Charge transfer with three strictly correlated electrons on 5 sites of a square lattice

A finite lattice model has three electrons, at most one per site. The sites are A (1,0), B (0,1), C (1,1), D (0,2), E (1,2):

    A
  B C
  D E

The gate-screened pair energy 100(1/r − 1/√(r² + 16)) is rounded to w = 76, 47, 28, 23 at squared distances r² = 1, 2, 4, 5. For 0 ≤ x ≤ 0.9 the mean occupations are ρ = A 0.8, B 1 − x, C 0.5, D 0.6, E 0.1 + x. A plan is a mixture of configurations (lists of occupied sites) with these means, and V(x) is the least mean repulsion of any plan.

The pair energies are
   B  C  D  E
A 47 76 23 28
B    76 76 47
C       47 76
D          76

Lower bounds. For a potential u on the sites, let c be the least of repulsion minus summed u over the 10 configurations. Averaging over a plan gives V(x) ≥ c + Σ u_i ρ_i(x), a line of slope u_E − u_B. Each u below is optimal at the stated x, and a configuration that attains c is in brackets.
1. At x = 0, u = (24, 77, 77, 24, 0) has c = 199 − 178 = 21 (ABC) and Σuρ = 149.1 − 77x, so V ≥ 170.1 − 77x.
2. At x = 0.9, u = (0, 14, 72, 19, 53) has c = 122 − 67 = 55 (ABE) and Σuρ = 66.7 + 39x, so V ≥ 121.7 + 39x.
3. Lines 1 and 2 cross at x ≈ 0.42, where u = (0, 53, 72, 58, 53) has c = 122 − 106 = 16 (ABE) and Σuρ = 129.1, so V ≥ 145.1.
4. Lines 1 and 3 cross at x ≈ 0.32, where u = (0, 53, 53, 58, 34) has c = 146 − 111 = 35 (ABD) and Σuρ = 117.7 − 19x, so V ≥ 152.7 − 19x.

Upper bounds. At both ends, and wherever the highest line changes, a plan attains it:
x = 0: 0.4 ABD + 0.3 ABC + 0.2 BCD + 0.1 ABE costs 0.4·146 + 0.3·199 + 0.2·199 + 0.1·122 = 170.1.
Lines 1 and 4, x = 17.4/58 = 0.3: 0.4 ABE + 0.3 ACD + 0.2 BCD + 0.1 ABD costs 0.4·122 + 0.3·146 + 0.2·199 + 0.1·146 = 147.
Lines 4 and 3, x = 7.6/19 = 0.4: 0.4 ABE + 0.3 ACD + 0.2 BCD + 0.1 ADE costs 0.4·122 + 0.3·146 + 0.2·199 + 0.1·127 = 145.1.
Lines 3 and 2, x = 23.4/39 = 0.6: 0.4 ABE + 0.3 ACD + 0.2 CDE + 0.1 ADE costs 0.4·122 + 0.3·146 + 0.2·199 + 0.1·127 = 145.1.
x = 0.9: 0.4 ADE + 0.3 ACE + 0.2 CDE + 0.1 ABE costs 0.4·127 + 0.3·180 + 0.2·199 + 0.1·122 = 156.8.
Mixing neighbouring plans attains it in between, so V is exact throughout. Its greatest sag below its end-to-end chord is 19.09, and relative to that the largest gap was 37% with 2 lines and 7.5% with 3.

At a kink two potentials are optimal, so their difference stops a combination of counts n from fluctuating:
x | slope | in every optimal plan
0.3 | −77 → −19 | n(DE) = 1
0.4 | −19 → 0 | n(CE) = 1
0.6 | 0 → 39 | n(BD) = 1
For any bias b between −77 and −19, V(x) − bx is least at x = 0.3.